Grand potential of free fermions on a three-dimensional net with coordination 4, 5 and 6 at T = 1/4

The infinite net has sites A, B, C and D in each cell (r₁,r₂,r₃). The bonds are A–B, A–C, A–C(0,−1,0), A–D(0,−1,0), B–B(0,0,1), B–C(1,0,0), B–D, C–C(0,0,1), C–D, D–D(0,0,1) and their translates, where a bare letter means cell 0. Spinless fermions hop with the one-particle matrix h, whose elements are −1 on every bond, at zero chemical potential. With Boltzmann's constant 1, bound W = −T ln 2 − Ω, where Ω is the grand potential per site.

Bounds are rounded outwards (lower ones down, upper ones up), and the gaps between them come from the printed numbers.

Over h's eigenvalues ε, Ω = ⟨ε⟩/2 − T⟨ln 2cosh(ε/2T)⟩. So W is the mean of g(x) = (1/4) ln cosh(2√x) over the spectrum of x = h². As a sum of T ln(1 + x/ν²) over Matsubara frequencies ν, g has derivatives of alternating sign. The absolute entries of h map the site weights (2, 2, 3, 2) to (10, 11, 14, 11), at most 11/2 times as much, so x ≤ 121/4.

Summing the squares in a row of hᵏ gives the diagonal of h²ᵏ.
At A, h²: 4×1² = 4; h⁴: 4² + 2² + 16×1² = 36; h⁶: 10² + 2×9² + 8² + 4×4² + 16×2² + 26×1² = 480; h⁸: 36² + 29² + 2×22² + 2×20² + 2×19² + 4×17² + 2×16² + 2×15² + 2×13² + 2×6² + 3×5² + 8×4² + 27×3² + 26×2² + 27×1² = 7732.
At B, h²: 5×1² = 5; h⁴: 5² + 5×2² + 10×1² = 55; h⁶: 2×12² + 2×11² + 9² + 2×5² + 6×3² + 13×2² + 18×1² = 785; h⁸: 55² + 35² + 4×33² + 21² + 2×20² + 2×19² + 2×16² + 3×15² + 2×9² + 4×7² + 2×6² + 2×5² + 4×4² + 40×3² + 12×2² + 19×1² = 12727.
At C, h²: 6×1² = 6; h⁴: 6² + 5×2² + 14×1² = 70; h⁶: 3×13² + 12² + 10² + 9² + 2×5² + 6×3² + 18×2² + 20×1² = 1028; h⁸: 70² + 2×36² + 35² + 2×33² + 4×22² + 21² + 2×19² + 3×17² + 4×16² + 2×9² + 4×7² + 6×6² + 5² + 4×4² + 42×3² + 14×2² + 20×1² = 17002.
At D, h²: 5×1² = 5; h⁴: 5² + 5×2² + 10×1² = 55; h⁶: 13² + 12² + 2×11² + 8² + 2×4² + 8×3² + 12×2² + 16×1² = 787; h⁸: 55² + 2×36² + 2×33² + 29² + 2×21² + 2×19² + 3×17² + 2×16² + 15² + 14×6² + 8×4² + 29×3² + 12×2² + 18×1² = 12803.

For k = 0, 1, …, the moments mₖ = ⟨xᵏ⟩ begin 1, 5, 54, 770, 12566, 222210, 4155072, 162199299/2. The means of (121/4 − x)xᵏ begin 101/4, 389/4, 1727/2, 21453/2, 315823/2, 5133561/2.

A Gauss, Radau or Lobatto rule replaces the spectrum by a few weighted nodes with the same moments up to order K, fixing none, one or both ends of x's range as nodes. The others are the roots of a polynomial that is orthogonal under the weight which vanishes at those ends. The rule integrates a Hermite interpolant of g, whose remainder has one sign, so rules with a node at 0 give lower bounds and the others upper bounds.
K = 1: Lobatto gives (101/121) g(0) + (20/121) g(121/4), so W ≥ 0.425.
   Gauss gives g(5), so W ≤ 0.945.
K = 2: Radau gives (29/54) g(0) + (25/54) g(54/5), so W ≥ 0.680.
   Radau gives 0.95649 g(389/101) + 0.0435068 g(121/4) ≈ 0.77291 + 0.11210, so W ≤ 0.886.
K = 3: Lobatto gives 0.4726 g(0) + 0.5125 g(3454/389) + 0.01486 g(121/4) ≈ 0 + 0.675 + 0.038, so W ≥ 0.713.
   Gauss, from the roots of 29x² − 500x + 934, gives 0.77898 g(2.1315) + 0.22102 g(15.110) ≈ 0.4342 + 0.3913, so W ≤ 0.826.
K = 4: Radau, from the roots of 467x² − 10625x + 42832, gives 0.3485 g(0) + 0.5222 g(5.236) + 0.1293 g(17.52) ≈ 0 + 0.507 + 0.248, so W ≥ 0.755.
   Radau, from the roots of 197533x² − 2989900x + 4760318, gives 0.7303 g(1.808) + 0.2647 g(13.33) + 0.005024 g(121/4) ≈ 0.3653 + 0.4373 + 0.0129, so W ≤ 0.816.
K = 5: Lobatto, from the roots of x² − 20.4845x + 71.5877, gives 0.3135 g(0) + 0.5216 g(4.470) + 0.16292 g(16.014) + 0.001961 g(121/4) ≈ 0 + 0.4610 + 0.2978 + 0.0051, so W ≥ 0.763.
   Gauss, from the roots of 2985x³ − 88027x² + 620560x − 647792, gives 0.6156 g(1.259) + 0.3080 g(8.929) + 0.07642 g(19.30) ≈ 0.240 + 0.407 + 0.155, so W ≤ 0.802.

Gaps are relative to the last row's midpoint, W ≈ 0.786, and some odd K are skipped.
K | W ≥ | W ≤ | gap/W
6 | 0.774 | 0.798 | 3.1%
7 | 0.777 | 0.793 | 2.0%
8 | 0.781 | 0.792 | 1.4%
10 | 0.7838 | 0.7884 | 0.59%
12 | 0.7849 | 0.7871 | 0.28%
14 | 0.78549 | 0.78648 | 0.13%
These rules and 14 exact moments took 0.6 s. The high-temperature series begins 5/2 − 18 + 2464/9 − 1708976/315 ≈ −5167, with growing terms. At K = 8, knowing only x ≤ 121/2 gives W ≤ 0.793, and having no ceiling W ≤ 0.793, which multiply the gap by 1.1 and 1.1.

The derivatives of ½√x tanh(√x/2T) and of √x alternate too. At K = 14, the first gives the energy −0.9352 ≤ ⟨H − μN⟩ ≤ −0.9304 per site, hence for the entropy s = (⟨H − μN⟩ − Ω)/T, 0.094 ≤ s ≤ 0.118. The second gives −0.952 ≤ Ω ≤ −0.936 at T = 0.